Delsarte–Yudin bounds for 127 particles on the sphere S⁴ with the Gaussian core exp(−8r²)

N = 127 classical particles lie on the unit sphere in ℝ⁵, and r is the chord between two. The energy E sums exp(−8r²) over all 8001 pairs, and E₀ is its minimum.

Bounds are rounded outwards (lower ones down, upper ones up). Gaps come from the printed bounds, and shares of the gap are rounded so that they add up.

With t = x·y = 1 − r²/2, a pair has f(t) = exp(16t − 16). The zonal polynomials of S⁴ are P₁ = t, P₂ = (5t² − 1)/4, P₃ = (7t³ − 3t)/4, P₄ = (21t⁴ − 14t² + 1)/8, P₅ = (33t⁵ − 30t³ + 5t)/8, P₆ = (429t⁶ − 495t⁴ + 135t² − 5)/64, … By the addition theorem, each structure factor S_k = 1 + (2/127) Σ_pairs P_k(t) is a sum of squares. For h = Σ c_k P_k,
E = 8064.5 c₀ − 63.5 h(1) + Σ_pairs (f − h) + 63.5 Σ_(k≥1) c_k S_k,
so E₀ ≥ 8064.5 c₀ − 63.5 h(1) if h ≤ f and c₁, c₂, … ≥ 0.

Where should h touch f? The uniform moments are ⟨t^j⟩ = 0, 1/5, 0, 3/35, 0, 1/21, 0, 1/33, 0, … If S₁ to S_m vanished, a particle's 126 partners would have Σ t^j = 127⟨t^j⟩ − 1 = −1, 122/5, −1, 346/35, −1, 106/21, −1, 94/33, −1, … up to j = m. Rule m, the Gauss or Radau quadrature for these sums, puts w partners at each root t of a polynomial. As f's derivatives are nonnegative, its Hermite interpolant there is an h ≤ f. Each has c_k ≥ 0, and proves E₀ ≥ 63.5 Σ w f. The last column is the rule's own 1 + Σ w P_(m+1)(t), which no real configuration can make negative. All entries are calculated from the unrounded t and w.
m | polynomial | t (w) | f(t) | lower bound | S_(m+1)
1 | 126t + 1 | −0.008 (126) | 9.912×10⁻⁸ | 0.0007 | −30
2 | (t + 1)(625t − 117) | −1 (20.71), 0.187 (105.29) | 1.266×10⁻¹⁴, 2.250×10⁻⁶ | 0.01 | −33
3 | 605t² + 20t − 117 | −0.457 (61.77), 0.424 (64.23) | 7.560×10⁻¹¹, 9.871×10⁻⁵ | 0.40 | −13
4 | (t + 1)(819t² − 194t − 117) | −1 (6.07), −0.278 (71.5), 0.515 (48.43) | 1.266×10⁻¹⁴, 1.324×10⁻⁹, 0.0004232 | 1.30 | −14
5 | 749t³ + 70t² − 301t − 10 | −0.666 (27.85), −0.033 (65.59), 0.606 (32.56) | 2.633×10⁻¹², 6.631×10⁻⁸, 0.001830 | 3.78 | −6.7
6 | (t + 1)(2037t³ − 399t² − 679t + 57) | −1 (2.3), −0.531 (38.39), 0.082 (59.18), 0.645 (26.12) | 1.266×10⁻¹⁴, 2.297×10⁻¹¹, 4.157×10⁻⁷, 0.003428 | 5.68 | −6.0
7 | 1617t⁴ + 420t³ − 938t² − 140t + 57 | −0.785 (12.66), −0.343 (43.25), 0.194 (48.88), 0.675 (21.21) | 3.934×10⁻¹³, 4.636×10⁻¹⁰, 2.498×10⁻⁶, 0.005519 | 7.43 | −1.8
8 | (t + 1)(1881t⁴ + 156t³ − 1026t² − 52t + 57) | −1 (0.79), −0.711 (17.16), −0.278 (42.73), 0.225 (45.2), 0.681 (20.12) | 1.266×10⁻¹⁴, 1.289×10⁻¹², 1.314×10⁻⁹, 4.112×10⁻⁶, 0.006107 | 7.815 | 1.6
At m = 9, 726t⁵ + 1155t⁴ − 240t³ − 630t² − 30t + 35 has a root outside (−1, 1). Rule 8 has S₁₀ = 7.3, S₁₁ = −1.4, S₁₂ = −2.0, S₁₃ = 0.92, S₁₄ = 2.1.

For an explicit h of degree 5, round the nodes to −0.7, −0.7, 0, 0, 0.6, 0.6 (doubled where h is tangent). Calculated unrounded and shown to 6 decimals (or to one digit where that would give 0), f's divided differences are
order 0: 2×10⁻¹², 2×10⁻¹², 1×10⁻⁷, 1×10⁻⁷, 0.001662, 0.001662
order 1: 2×10⁻¹¹, 2×10⁻⁷, 0.000002, 0.002769, 0.026585
order 2: 2×10⁻⁷, 0.000002, 0.004612, 0.039693
order 3: 0.000003, 0.003546, 0.058468
order 4: 0.002725, 0.042248
order 5: 0.030402
h = 2×10⁻¹² + (2×10⁻¹¹)(t + 0.7) + (2×10⁻⁷)(t + 0.7)² + 0.000003(t + 0.7)²t + 0.002725(t + 0.7)²t² + 0.030402(t + 0.7)²t²(t − 0.6)
= 1×10⁻⁷ + 0.000002t − 0.007598t² − 0.006822t³ + 0.027047t⁴ + 0.030402t⁵
= 0.000799 + 0.004317 P₁ + 0.008346 P₂ + 0.011895 P₃ + 0.010304 P₄ + 0.00737 P₅.
Here f − h = (t + 0.7)²t²(t − 0.6)² f⁽⁶⁾(ξ)/720 ≥ 0, h(1) = 0.04303 and E₀ ≥ 3.7.

Rule 8 violates S₁₁ ≥ 0. Linear programs go further, with h ≤ f proved in interval arithmetic.
degree | k > 8 held at S_k ≈ 0 | nearest shells t (w) with w ≥ 0.01, uncertified | lower bound | next S_k ≤ −0.002 (k ≤ 26) | seconds
11 | 11 | −0.269 (42.17), 0.228 (44.78), 0.682 (20.05) | 7.837 | S₁₂ = −3.3 | 0.05
12 | 11, 12 | −0.171 (30.19), 0.245 (41.54), 0.684 (19.69) | 7.932 | S₁₃ = −1.8 | 0.05
13 | 11, 12, 13 | −0.071 (23.25), 0.261 (37.81), 0.685 (19.44) | 7.992 | S₁₄ = −0.81 | 0.05
14 | 11, 12, 13, 14 | −0.028 (21.8), 0.268 (35.84), 0.685 (19.35) | 8.011 | S₁₇ = −0.14 | 0.05
26 | 11, 12, 13, 14, 21 | −0.024 (21.45), 0.269 (35.69), 0.685 (19.34) | 8.012 | – | 0.09

The best of 1000 numerical descents has, numerically, 85 kinds of site, with t from −0.98 to 0.772. Its verified energy gives 8.012 ≤ E₀ ≤ 8.789. Relative to the upper bound, the gap is 100% at degree 1, 100% at 2, 95% at 3, 85% at 4, 57% at 5, 35% at 6, 15% at 7, 11% at 8, 11% at 11, 9.8% at 12, 9.1% at 13, 8.9% at 14 and 8.8% at 26.

Of the remaining gap of 0.777, Σ (f − h) supplies 56.0% (all shares are uncertified, and from unrounded values). Here the trial's pairs are assigned to the relaxed optimum's nearest shell in t:
r | partners, relaxed | partners, trial | share of gap
0.793 | 19.3 | 19.81 | 47.8%
1.209 | 35.7 | 35.28 | 7.3%
1.431 | 21.4 | 22.36 | 0.4%
1.625 | 16.8 | 14.8 | under 0.1%
1.658 | 16.8 | 18.14 | 0.1%
1.837 | 11.6 | 9.92 | 0.1%
1.919 | 4.06 | 5.48 | 0.2%
1.998 | 0.31 | 0.2 | 0.1%
The S_k supply 44.0%, with 9.9% from those that the next table leaves out. Forbidding P_k at degree 26 adds the last column to the relative gap. A 0 means zero within the solvers' tolerance.
k | c_k | relaxed S_k | trial S_k | share of gap | loss
1 | 0.0108 | 0 | 8.5×10⁻⁵ | under 0.1% | 91%
2 | 0.0235 | 0 | 0.0016 | 0.3% | 91%
6 | 0.0260 | 0 | 0.021 | 4.4% | 44%
7 | 0.0134 | 0 | 0.041 | 4.5% | 21%
8 | 0.00404 | 0 | 0.39 | 13.0% | 1.5%
9 | 0 | 2.9 | 3.2 | 0% | 0
10 | 0 | 4.1 | 2.4 | 0% | 0
11 | 0.00126 | 0 | 0.55 | 5.7% | 0.84%
12 | 0.00183 | 0 | 0.41 | 6.2% | 2.0%

No slack term can exceed the gap, so a ground state has every r ≥ 0.03 (by interval bounds on the last f − h; the trial's least is 0.675).